Local energies for two electrons on a graph of five sites and six bonds

The bonds ⟨ij⟩ are 1–2, 1–3, 2–3, 2–4, 3–4, 4–5. An up and a down electron hop with amplitude −t, and have energy U on the same site and V on bonded sites. Enclose the lowest eigenvalue E₀ for
  (a) t = 2 on 4–5 and 3 elsewhere; U = −2; V = 3
  (b) t = 1 on 1–2, 1–3, 4–5 and 2 elsewhere; U = 12; V = 0

Bounds are rounded outwards (lower ones down, upper ones up). Percentages come from the rounded numbers as printed.

(a) Let ψ depend on the particles' sites, in the order named. No off-diagonal element is positive, so by Perron–Frobenius some ground state is nonnegative and has every symmetry. Up to the site permutation (2 3), and exchanging the electrons, the amplitudes (with their weights) are ψ₁ on [1,1] (1), ψ₂ on [1,2] (4), ψ₃ on [1,4] (2), ψ₄ on [1,5] (2), ψ₅ on [2,2] (2), ψ₆ on [2,3] (2), ψ₇ on [2,4] (4), ψ₈ on [2,5] (4), ψ₉ on [4,4] (1), ψ₁₀ on [4,5] (2), ψ₁₁ on [5,5] (1). The weight w counts the configurations that share an amplitude. H is symmetric for the squared norm Σ wψ², and ⟨H⟩ = Σ wψ(Hψ)/Σ wψ². On the amplitudes, H acts as
  (Hψ)₁ = −2ψ₁ − 12ψ₂
  (Hψ)₂ = −3ψ₁ − 3ψ₃ − 3ψ₅ − 3ψ₆
  (Hψ)₃ = −6ψ₂ − 2ψ₄ − 6ψ₇
  (Hψ)₄ = −2ψ₃ − 6ψ₈
  (Hψ)₅ = −6ψ₂ − 2ψ₅ − 6ψ₆ − 6ψ₇
  (Hψ)₆ = −6ψ₂ − 6ψ₅ + 3ψ₆ − 6ψ₇
  (Hψ)₇ = −3ψ₃ − 3ψ₅ − 3ψ₆ − 2ψ₈ − 3ψ₉
  (Hψ)₈ = −3ψ₄ − 2ψ₇ − 3ψ₈ − 3ψ₁₀
  (Hψ)₉ = −12ψ₇ − 2ψ₉ − 4ψ₁₀
  (Hψ)₁₀ = −6ψ₈ − 2ψ₉ + 3ψ₁₀ − 2ψ₁₁
  (Hψ)₁₁ = −4ψ₁₀ − 2ψ₁₁
The row sums are −14, −12, −14, −8, −20, −15, −14, −11, −18, −7, −6, so E₀ ≥ −20 (Gershgorin).

For any positive ψ, the lowest level is a weighted average of the entry-by-entry ratios Hψ/ψ, as the overlap of ψ with that nonnegative ground state shows. So the least ratio is a lower bound (Barta), while ⟨H⟩ is an upper bound. ψ = (3, 3, 3, 2, 5, 4, 4, 2, 5, 2, 1) gives Hψ = (−42, −45, −46, −18, −76, −60, −55, −26, −66, −18, −10), with ratios of about −14, −15, −15.33, −9, −15.2, −15, −13.75, −13, −13.2, −9, −10. The least gives E₀ ≥ −46/3 ≥ −15.3334, and ⟨H⟩ = (−126 − 540 − 276 − 72 − 760 − 480 − 880 − 208 − 330 − 72 − 10)/(9 + 36 + 18 + 8 + 50 + 32 + 64 + 16 + 25 + 8 + 1) = −3754/267 ≤ −14.0599.

ψ = (11, 11, 10, 4, 18, 14, 12, 4, 13, 3, 1) gives Hψ = (−154, −159, −146, −44, −258, −204, −173, −57, −182, −43, −14), with ratios of about −14, −14.45, −14.6, −11, −14.33, −14.57, −14.42, −14.25, −14, −14.33, −14. The least gives E₀ ≥ −73/5 = −14.6, and ⟨H⟩ = (−1694 − 6996 − 2920 − 352 − 9288 − 5712 − 8304 − 912 − 2366 − 258 − 14)/(121 + 484 + 200 + 32 + 648 + 392 + 576 + 64 + 169 + 18 + 1) ≤ −14.3497.

Hence −14.6 ≤ E₀ ≤ −14.3497, a gap of 2.0% of the trial energy's depth below the best unsymmetrized configuration (at −2). Numerically (uncertified) E₀ ≈ −14.3627, so the lower bound has 95% of the slack.

(b) Now
  (Hψ)₁ = 12ψ₁ − 4ψ₂
  (Hψ)₂ = −ψ₁ − 2ψ₂ − 2ψ₃ − ψ₅ − ψ₆
  (Hψ)₃ = −4ψ₂ − ψ₄ − 2ψ₇
  (Hψ)₄ = −ψ₃ − 2ψ₈
  (Hψ)₅ = −2ψ₂ + 12ψ₅ − 4ψ₆ − 4ψ₇
  (Hψ)₆ = −2ψ₂ − 4ψ₅ − 4ψ₇
  (Hψ)₇ = −ψ₃ − 2ψ₅ − 2ψ₆ − 2ψ₇ − ψ₈ − 2ψ₉
  (Hψ)₈ = −ψ₄ − ψ₇ − 2ψ₈ − 2ψ₁₀
  (Hψ)₉ = −8ψ₇ + 12ψ₉ − 2ψ₁₀
  (Hψ)₁₀ = −4ψ₈ − ψ₉ − ψ₁₁
  (Hψ)₁₁ = −2ψ₁₀ + 12ψ₁₁
The row sums are 8, −7, −7, −3, 2, −10, −10, −6, 2, −6, 10, so E₀ ≥ −10.

ψ = (1, 4, 5, 2, 3, 6, 6, 3, 3, 3, 1) gives Hψ = (−4, −28, −30, −11, −20, −44, −44, −20, −18, −16, 6), with ratios of about −4, −7, −6, −5.5, −6.67, −7.33, −7.33, −6.67, −6, −5.33, 6. The least gives E₀ ≥ −22/3 ≥ −7.3334, and ⟨H⟩ = (−4 − 448 − 300 − 44 − 120 − 528 − 1056 − 240 − 54 − 96 + 6)/(1 + 64 + 50 + 8 + 18 + 72 + 144 + 36 + 9 + 18 + 1) = −2884/421 ≤ −6.8503.

ψ = (2, 8, 9, 3, 7, 14, 14, 5, 7, 4, 1) gives Hψ = (−8, −57, −63, −19, −44, −100, −98, −35, −36, −28, 4), with ratios of about −4, −7.125, −7, −6.33, −6.29, −7.14, −7, −7, −5.14, −7, 4. The least gives E₀ ≥ −50/7 ≥ −7.1429, and ⟨H⟩ = (−16 − 1824 − 1134 − 114 − 616 − 2800 − 5488 − 700 − 252 − 224 + 4)/(4 + 256 + 162 + 18 + 98 + 392 + 784 + 100 + 49 + 32 + 1) = −1097/158 ≤ −6.9430.

Hence −7.1429 ≤ E₀ ≤ −6.9430, a gap of 2.9% of the trial energy's depth below the best unsymmetrized configuration (at 0). Numerically E₀ ≈ −6.9552, so the lower bound has 94% of the slack.